Casimir inequalities for the spin-½ Heisenberg four-leg ladder

Each cell n ∈ ℤ has spins aₙ, bₙ, cₙ and dₙ of length ½ (ħ = 1), and

H = Σₙ [aₙ·aₙ₊₁ + bₙ·bₙ₊₁ + cₙ·cₙ₊₁ + dₙ·dₙ₊₁ + aₙ·bₙ + bₙ·cₙ + cₙ·dₙ].

Bound the ground-state energy per cell, e, in exact rationals by adding angular momenta.

Bounds and percentage ranges are rounded outwards (lower ends down, upper ends up), but a fraction's decimal after ≈ is rounded to the nearest. The gap and percentages come from the printed bounds.

Averaged over n, let x = ⟨aₙ·aₙ₊₁ + dₙ·dₙ₊₁⟩/2, y = ⟨bₙ·bₙ₊₁ + cₙ·cₙ₊₁⟩/2, z = ⟨aₙ·bₙ + cₙ·dₙ⟩/2 and u = ⟨bₙ·cₙ⟩, so that e = 2x + 2y + 2z + u. A block here is two groups of spins, with one coupling inside each and one between them. The pairs in a group of total length A add up to [A(A + 1) − Σs(s + 1)]/2, and groups of lengths A ≥ B have a scalar product in [−B(A + 1), AB]. A block's lowest level, averaged over its images under the lattice's symmetries, is a linear inequality on the means, and a linear program combines these.

Single bonds give x ≥ −3/4, y ≥ −3/4, z ≥ −3/4 and u ≥ −3/4, so e ≥ −3/2 − 3/2 − 3/2 − 3/4 = −21/4 = −5.25.

Blocks of three spins:
- a₂·(a₁ + a₃) ≥ −½×(1 + 1), so x ≥ −1/2 (the last optimum had −3/4).
- a₁·(b₁ + a₂) ≥ −½×(1 + 1), so x + z ≥ −1 (was −3/2).
- b₂·(b₁ + b₃) ≥ −½×(1 + 1), so y ≥ −1/2 (was −3/4).
- b₁·(a₁ + c₁) ≥ −½×(1 + 1), so z + u ≥ −1 (was −3/2).
Then e = x + (x + z) + 2y + (z + u) ≥ −1/2 − 1 − 1 − 1 = −7/2 = −3.5. An optimal point is x = −1/2, y = −1/2, z = −1/2, u = −1/2.

Blocks of four spins:
- a₂·(a₁ + b₂ + a₃) ≥ −½×(3/2 + 1), so 2x + z ≥ −5/4 (was −3/2).
- b₂·(b₁ + a₂ + b₃) ≥ −½×(3/2 + 1), so 2y + z ≥ −5/4 (was −3/2).
- b₁·(a₁ + c₁ + b₂) ≥ −½×(3/2 + 1), so y + z + u ≥ −5/4 (was −3/2).
- b₂·(b₁ + c₂ + b₃) ≥ −½×(3/2 + 1), so 2y + u ≥ −5/4 (was −3/2).
Then e = (2x + z) + (1/3)(2y + z) + (2/3)(y + z + u) + (1/3)(2y + u) ≥ −5/4 − 5/12 − 5/6 − 5/12 = −35/12 ≈ −2.9167. An optimal point is x = −5/12, y = −5/12, z = −5/12, u = −5/12.

Blocks of five spins:
- b₂·(b₁ + a₂ + c₂ + b₃) ≥ −½×(2 + 1), so 2y + z + u ≥ −3/2 (was −5/3).
Then e = (2x + z) + (2y + z + u) ≥ −5/4 − 3/2 = −11/4 = −2.75. An optimal point is x = −1/2, y = −1/4, z = −1/4, u = −3/4. Such blocks of six gain nothing in x, y, z and u alone.

All two-group blocks of up to six among nine consecutive spins (ordered a₁, b₁, c₁, d₁, a₂, …), with 16 unknowns, stay at −11/4.

From above, take products of blocks in which two groups at full length are coupled to their least total spin. The projection theorem gives the moments, and a bond between blocks has their product. Periods of 1 and 2 cells were searched.
- Single spins, repeated every two cells: point a₁, c₁, b₂, d₂ up and b₁, d₁, a₂, c₂ down. Then x = −1/4, y = −1/4, z = −1/4 and u = −1/4, so e ≤ −7/4 = −1.75.
- Pairs: nothing lower was found.
- Up to four spins, repeated every two cells: couple a₁ + b₂ (spin 1) with b₁ + a₂ (spin 1) to a singlet, so that, for example, ⟨a₁·b₁⟩ = −1/2; likewise c₁ + d₂ with d₁ + c₂. Then x = (−2×1/2 + 2×0)/4 = −1/4, y = (−2×1/2 + 2×0)/4 = −1/4, z = −1/2 and u = 0, so e ≤ −2.

Numerically, weighted clusters of 13 spins certify e ≥ −2.626 (0.8 s for the best cluster tried), and a matrix-product state of bond dimension 32 certifies e ≤ −2.466 (2 s). The gap between the rational bounds −11/4 and −2 is 0.750, about 30% of |e| ≈ 2.466. By the numerical bounds, the rational lower bound's own error is 16 to 38% of that gap.

The matrix-product state has x = −0.365, y = −0.321, z = −0.391 and u = −0.311 (uncertified). Its excess over −11/4, which includes its own error, is the sum of each inequality's slack times its multiplier:

inequality | slack | multiplier | product
2x + z ≥ −5/4 | 0.129 | 1 | 0.129
2y + z + u ≥ −3/2 | 0.156 | 1 | 0.156

These products, from the rounded means, add up to 0.285.

With coupling J on the u bonds, e = 2x + 2y + 2z + Ju. The inequalities above give:

J | optimal x, y, z, u | e ≥
0 to 1 | −1/4, −1/4, −3/4, −1/4 | −5/2 − (1/4)J
1 to 4 | −1/2, −1/4, −1/4, −3/4 | −2 − (3/4)J